A two-dimensional donor with Rashba coupling, in a Zeeman field

In effective atomic units, H = ½p² + (σ_xp_y − σ_yp_x) − σ_z − 1/r, with Pauli matrices σ. Enclose E, the lowest level with J_z = L_z + σ_z/2 = −3/2, in the 2D continuum.

Bounds, including intermediate ones, are rounded outwards (lower ones down, upper ones up), and each ε up to which W ≥ 0 is proved is rounded down. Gaps and percentages come from the printed numbers.

Without the attraction, H₀ has the lowest band ½p² − √(p_y² + p_x² + 1²). At its minimum the spin lies along the field, and the energy is E₀ = −1.

Absorbing the coupling into a matrix gauge field costs at most (1 + 1)/2, so the diamagnetic inequality gives E ≥ −2 − 1 − 1 = −4. Giving 0.22p² to the attraction puts its lowest level in this sector, n = 3/2, at −(2/9)/0.44. Then the band of H₀ − 0.22p² starts at −1²/1.12 − 0.56·1²/2 = −821/700. Together, E ≥ −1.6780. From above, the trial function r e^(−λr) with n, m, spin = 3/2, −1, ↓ has ⟨H⟩ = 0.5λ² − (2/3)λ + 1, and λ = 0.67 gives E ≤ 0.7778.

To prove E ≥ ε, show that H − ε has no negative eigenvalue. For a share t of the kinetic energy, write H − ε = [t(p² + λ²)/2 − 1/r] + W. The bracket is diagonal in the Sturmians, which are Coulomb functions with the common exponent λ and ⟨1/r⟩ = 1. Its entries are tλn − 1, with n = radial nodes + |m| + ½, so only the first few are negative. If W ≥ 0, then W ≥ WP(PWP)⁻¹PW for any projector P (Aronszajn), and with P on a few Sturmians that leaves a finite matrix. For one function φ, with w = ⟨s, Wφ⟩ on each Sturmian s, the determinant changes sign, so that one negative eigenvalue is lifted, if ⟨φ, Wφ⟩ + Σw²/(tλn − 1) < 0. Sturmians left out of a table have w = 0.

Take t = 0.384, λ = 1.2 and ε = −1.397. Then the band of H₀ − 0.192p² starts at −1²/1.232 − 0.616·1²/2 ≥ −1.11969. That is at least ε + tλ²/2 = −1.12052, so W ≥ 0. For the single Sturmian φ with n, m, spin = 3/2, −1, ↓,
  Wφ = [1.1088/r + 0.677 + (σ_xp_y − σ_yp_x) − σ_z]φ.
The table has each operator's element between s and φ at λ = 1. By scaling, w is their sum with the weights 0.677/1.2 ≈ 0.56417, 1 and −1/1.2 ≈ −0.83333, plus 1.1088 for s = φ.
s (n, m, spin) | overlap | σ_xp_y − σ_yp_x | σ_z | w | tλn − 1 | w²/(tλn − 1)
3/2, −1, ↓ | 3/2 | 0 | −3/2 | 3.205 | −0.3088 | −33.26
5/2, −1, ↓ | −√3/2 | 0 | √3/2 | −1.210 | 0.152 | 9.632
5/2, −2, ↑ | 0 | −√3 | 0 | −1.732 | 0.152 | 19.74
The last column and ⟨φ, Wφ⟩ = 3.205 add up to −0.68 < 0. That lifts the bracket's only negative entry, so E ≥ −1.397.

A mixture φ = Σ c·s does better, at t = 0.34, λ = 1.2 and ε = −1.35. Then the band of H₀ − 0.17p² starts at −1²/1.32 − 0.66·1²/2 ≥ −1.08758. That covers ε + tλ²/2 = −1.1052. With ⟨X⟩ for ⟨s, Xφ⟩ at λ = 1.2,
  w = ⟨s, Wφ⟩ = 0.792·n·c + 0.63⟨1⟩ + ⟨σ_xp_y − σ_yp_x⟩ − ⟨σ_z⟩.
s (n, m, spin) | c | ⟨1⟩ | ⟨σ_xp_y − σ_yp_x⟩ | ⟨σ_z⟩ | w | tλn − 1 | w²/(tλn − 1)
3/2, −1, ↓ | 10 | 11.778 | −25.981 | −11.778 | 5.097 | −0.388 | −66.96
5/2, −1, ↓ | 1 | −3.955034 | 4.472136 | 3.955034 | 0.005431 | 0.02 | 0.0015
5/2, −2, ↑ | 15 | 33.1134 | −18.0276 | 33.1134 | −0.5796 | 0.02 | 16.80
7/2, −1, ↓ | −1 | −4.0952 | 10.607 | 4.0952 | 1.160 | 0.428 | 3.144
7/2, −2, ↑ | −2 | −19.809 | −2.2361 | −19.809 | −0.4508 | 0.428 | 0.4748
9/2, −1, ↓ | 0 | 1.61374 | −2.44949 | −1.61374 | 0.1809 | 0.836 | 0.039
9/2, −2, ↑ | 0 | 2.887 | 2.739 | 2.887 | 1.671 | 0.836 | 3.340
Here Σ cw = 42.02 and the last column sums to −43.16. Their total is negative, so E ≥ −1.35.

Now P takes all Sturmians with n ≤ N. The upper bound is Rayleigh–Ritz's in the same shells, with its own λ, and both are checked in interval arithmetic.
N | functions | λ | t | lower | upper | gap/binding | seconds, given λ
3/2 | 1 | 1.2 | 0.383 | −1.41 | 0.8 | 6.5 | 0.01
5/2 | 3 | 0.95 | 0.43 | −1.362 | −1.328 | 0.099 | 0.01
7/2 | 5 | 1.3 | 0.318 | −1.3439 | −1.3399 | 0.012 | 0.01
11/2 | 9 | 1.3 | 0.317 | −1.342487 | −1.342384 | 3.0e-4 | 0.01
15/2 | 13 | 1.3 | 0.317 | −1.34246032 | −1.3424587 | 4.7e-6 | 0.01
21/2 | 19 | 1.3 | 0.31 | −1.3424599265 | −1.3424599217 | 1.4e-8 | 0.009
λ and t are only roughly tuned in each row, so a row can do worse than an earlier bound. The binding energy obeys 0.3424599217 ≤ E₀ − E ≤ 0.3424599265, and relative gaps use its lower end. The earlier lower bounds fall short of the best upper one by 776% (diamagnetic inequality), 98.0% (shared kinetic energy), 16% (one-function projection) and 2.2% (mixture).

Perturbation theory from −2/9 adds 1 at first order, and −2 (|m| = 2) at second order. Its total, −1.222, is above the best upper bound by 35% of the binding energy.

At N = 11/2 and λ = 1.3, a small t leaves more Sturmians with tλn < 1, and a large t makes W ≥ 0 fail sooner:
t | 1/(tλ) | W ≥ 0 is proved up to ε = | lower
0.03 | 25.6 | −1.0259 | none found
0.08 | 9.62 | −1.0711 | none found
0.2 | 3.85 | −1.1940 | −1.34267
0.317 | 2.43 | −1.3415 | −1.342487
0.63 | 1.22 | −2.0688 | −2.069

The best Ritz function's moments (uncertified), with the first trial's in brackets, are ⟨1/r⟩ ≈ 0.538 (0.447), ⟨r⟩ ≈ 2.29 (2.99), ⟨σ_xp_y − σ_yp_x⟩ ≈ −0.908 (0) and ⟨σ_z⟩ ≈ 0.620 (−1.00). The weights of abs(m) = 1 and 2 are 0.1902 and 0.8098.

Varying a factor on the coupling:
factor | E₀ | binding at least | at most
0.3 | −1 | 0.08851 | 0.08852
0.7 | −1 | 0.15649 | 0.15650
1 | −1 | 0.34245 | 0.34246
1.4 | −1513/1225 | 0.60786 | 0.60788

The sector's lowest level of H + gσ_z is concave in g, and its slope is the mean ⟨σ_z⟩. So the chords between lower bounds at ±g and E ≤ −1.3424599217 enclose that mean.
g | lower at g | lower at −g | mean ≥ | ≤
0.3 | −1.1854285900 | −1.5521600844 | 0.52 | 0.70
0.03 | −1.3241387878 | −1.3613113551 | 0.610 | 0.629
0.003 | −1.3406036960 | −1.3443214602 | 0.6187 | 0.6206